One electron on the bare nuclei of C₄H₇N (SMILES C#CCNC)

The 12 nuclei of C₄H₇N are fixed by this idealized Z-matrix, in bohr and degrees:
C1
C2 C1 2.25
C3 C2 2.8 C1 180
N4 C3 2.75 C2 110
C5 N4 2.75 C3 111 C2 180
H6 C1 2 C2 180
H7 C3 2.05 C2 109 N4 −120
H8 C3 2.05 C2 109 N4 120
H9 N4 1.95 C3 109 C2 55
H10 C5 2.05 N4 111 C3 60
H11 C5 2.05 N4 112 C3 −60
H12 C5 2.05 N4 109 C3 180
One nonrelativistic electron in ℝ³ has H = −½Δ − Σ Zᵢ/rᵢ in atomic units. We enclose the deepest levels of this ion, C₄H₇N³⁷⁺.

Bounds are rounded outwards (lower ones down, upper ones up). Percentages come from the printed numbers.

Near a nucleus Z, the other 11 attract by Φ + U₁ + U₂ + …, where the multipole Uₗ has the angular mean square (Mₗrˡ)²/(2l+1), so M₁ is the field. Its 1s level should be near e = −Z²/2 − Φ. Distances are shown rounded, but all sums use them unrounded.
C1: Φ = 6/2.25 + 6/5.05 + 7/6.52 + 6/9.13 + 1/2 + 2×1/6.04 + 1/6.48 + 1/9.78 + 1/9.81 + 1/10.4 ≈ 6.871, so e ≈ −24.871. The fields, 1.2 from C2, 0.25 from H6, 0.24 from C3, 0.16 from N4 and 7 more, combine to M₁ = 1.49; M₂ = 0.737 and M₃ = 0.185.
C2: Φ = 6/2.25 + 6/2.8 + 7/4.55 + 6/7.004 + 1/4.25 + 2×1/3.97 + 1/4.86 + 1/7.62 + 1/7.65 + 1/8.47 ≈ 8.531, so e ≈ −26.531. The fields, 1.2 from C1, 0.77 from C3, 0.34 from N4, 0.12 from C5 and 7 more, combine to M₁ = 0.272; M₂ = 0.894 and M₃ = 0.134.
C3: Φ = 6/5.05 + 6/2.8 + 7/2.75 + 6/4.53 + 1/7.05 + 2×1/2.05 + 1/3.85 + 1/5.03 + 1/5.06 + 1/6.30 ≈ 9.132, so e ≈ −27.132. The fields, 0.93 from N4, 0.77 from C2, 0.29 from C5, 0.24 from H7 and 7 more, combine to M₁ = 0.948; M₂ = 0.323 and M₃ = 0.261.
N4: Φ = 6/6.52 + 6/4.55 + 2×6/2.75 + 1/8.40 + 2×1/3.94 + 1/1.95 + 1/3.98 + 1/3.999 + 1/3.93 ≈ 8.499, so e ≈ −32.999. The fields, 0.79 from C3, 0.79 from C5, 0.29 from C2, 0.26 from H9 and 7 more, combine to M₁ = 0.980; M₂ = 0.387 and M₃ = 0.223.
C5: Φ = 6/9.13 + 6/7.004 + 6/4.53 + 7/2.75 + 1/11.1 + 2×1/4.99 + 1/3.94 + 3×1/2.05 ≈ 7.591, so e ≈ −25.591. The fields, 0.93 from N4, 0.29 from C3, 0.24 from H10, 0.24 from H11 and 7 more, combine to M₁ = 1.24; M₂ = 0.304 and M₃ = 0.227.

Cutting space into disjoint balls and their exterior, with Neumann conditions, lowers every level. For a nucleus alone in a ball of radius d, the slopes of hydrogen's regular s and p solutions at Zd give floors, in units of Z²: N (d = 0.8) has its first two levels above −0.503×49 and −0.181×49; C (d = 0.9) has its first two levels above −0.504×36 and −0.183×36; H (d = 0.6) has no level under −2.557. In N4's ball the others attract by at most Σ Z/(distance − 0.8) ≈ 6/5.72 + 6/3.75 + 2×6/1.95 + 1/7.60 + 2×1/3.14 + 1/1.15 + 1/3.18 + 1/3.20 + 1/3.13, which rounds up to 11.4. The exterior's potential is harmonic, so it is lowest on some ball's surface. For each ball, here are that attraction, the floors under its first two levels, and the floor under the potential on its surface.
ball | others | first | second | surface
C1 | 9.7 | −27.9 | −16.3 | −16.4
C2 | 12.2 | −30.4 | −18.8 | −18.9
C3 | 13.0 | −31.2 | −19.6 | −19.7
N4 | 11.4 | −36.1 | −20.3 | −20.2
C5 | 10.7 | −28.9 | −17.3 | −17.4
H9 (the worst H) | 12.6 | −15.2 | – | −14.3
So at most 5 levels lie under ρ = −20.3, set by N4's second level, and the ground energy is at least −36.1, against −722 for the united atom.

With that count, Temple's lower bound lies about σ²/(−20.3 − e) under the energy of a trial function with variance σ². A plain 1s has σ² ≈ M₁²/Z² + 9M₂²/2Z⁴ + 45M₃²/Z⁶. The factor 1 + Σ Uₗ(1/(lZ²) + r/((l+1)Z)), over l ≤ L, cancels those multipoles and gains about 9M₁²/4Z⁴ + 15M₂²/2Z⁶ + 525M₃²/8Z⁸.
C1: σ² ≈ 1.49²/36 + 0.737²/288 + 0.185²/1037 ≈ 0.064, and with every remainder bounded it is at most 0.065, costing 0.065/4.57 = 0.014. Polarizing gains 0.0039 + 8.7×10⁻⁵ + 1.3×10⁻⁶, and leaves σ² ≤ 0.0029, 0.00029, 0.00022 for L = 1, 2, 3.
C2: σ² ≈ 0.272²/36 + 0.894²/288 + 0.134²/1037 ≈ 0.0048, and with every remainder bounded it is at most 0.0050, costing 0.0050/6.23 = 0.00080. Polarizing gains 0.00013 + 0.00013 + 7.0×10⁻⁷, and leaves σ² ≤ 0.0029, 4.6×10⁻⁵, 2.6×10⁻⁵ for L = 1, 2, 3.
C3: σ² ≈ 0.948²/36 + 0.323²/288 + 0.261²/1037 ≈ 0.025, and with every remainder bounded it is at most 0.026, costing 0.026/6.83 = 0.0038. Polarizing gains 0.0016 + 1.7×10⁻⁵ + 2.7×10⁻⁶, and leaves σ² ≤ 0.00052, 0.00012, 3.5×10⁻⁵ for L = 1, 2, 3.
N4: σ² ≈ 0.980²/49 + 0.387²/534 + 0.223²/2614 ≈ 0.020, and with every remainder bounded it is at most 0.020, costing 0.020/12.7 = 0.0016. Polarizing gains 0.00090 + 9.5×10⁻⁶ + 5.7×10⁻⁷, and leaves σ² ≤ 0.00032, 3.2×10⁻⁵, 8.5×10⁻⁶ for L = 1, 2, 3.
C5: σ² ≈ 1.24²/36 + 0.304²/288 + 0.227²/1037 ≈ 0.043, and with every remainder bounded it is at most 0.044, costing 0.044/5.29 = 0.0083. Polarizing gains 0.0027 + 1.5×10⁻⁵ + 2.0×10⁻⁶, and leaves σ² ≤ 0.00067, 0.00016, 8.7×10⁻⁵ for L = 1, 2, 3.

Lehmann's method treats the 5 functions together: if (H−λ)(H−ρ) is negative on the span of m of them, m levels lie between λ and ρ. Terms between sites are bounded by Cauchy–Schwarz. This and Ritz's upper bounds take 0.6 s of interval arithmetic. The table has each level's enclosure without polarization, its widths before rounding as L grows, and the best enclosure.
level | near | L=0 | widths at L=1, 2, 3 | best | width/Φ
1 | N4 | [−33.0004, −32.9987] | 2×10⁻⁵, 2×10⁻⁶, 6×10⁻⁷ | [−32.9996806, −32.9996799] | 8×10⁻⁶%
2 | C3 | [−27.1359, −27.1321] | 8×10⁻⁵, 2×10⁻⁵, 6×10⁻⁶ | [−27.133706, −27.133699] | 8×10⁻⁵%
3 | C2 | [−26.53135, −26.53053] | 0.0005, 1×10⁻⁵, 7×10⁻⁶ | [−26.530802, −26.530794] | 9×10⁻⁵%
4 | C5 | [−25.5996, −25.5913] | 0.0001, 3×10⁻⁵, 2×10⁻⁵ | [−25.59403, −25.59401] | 0.0003%
5 | C1 | [−24.885, −24.870] | 0.0006, 7×10⁻⁵, 5×10⁻⁵ | [−24.87465, −24.87459] | 0.0009%

The C levels spread over at least 2.25, from C3 up to C1. To more digits C1's e is in [−24.8705906, −24.8705905], so level 5 lies between 0.00399 and 0.00406 below it. The balls' −36.1 was 9.4% too low.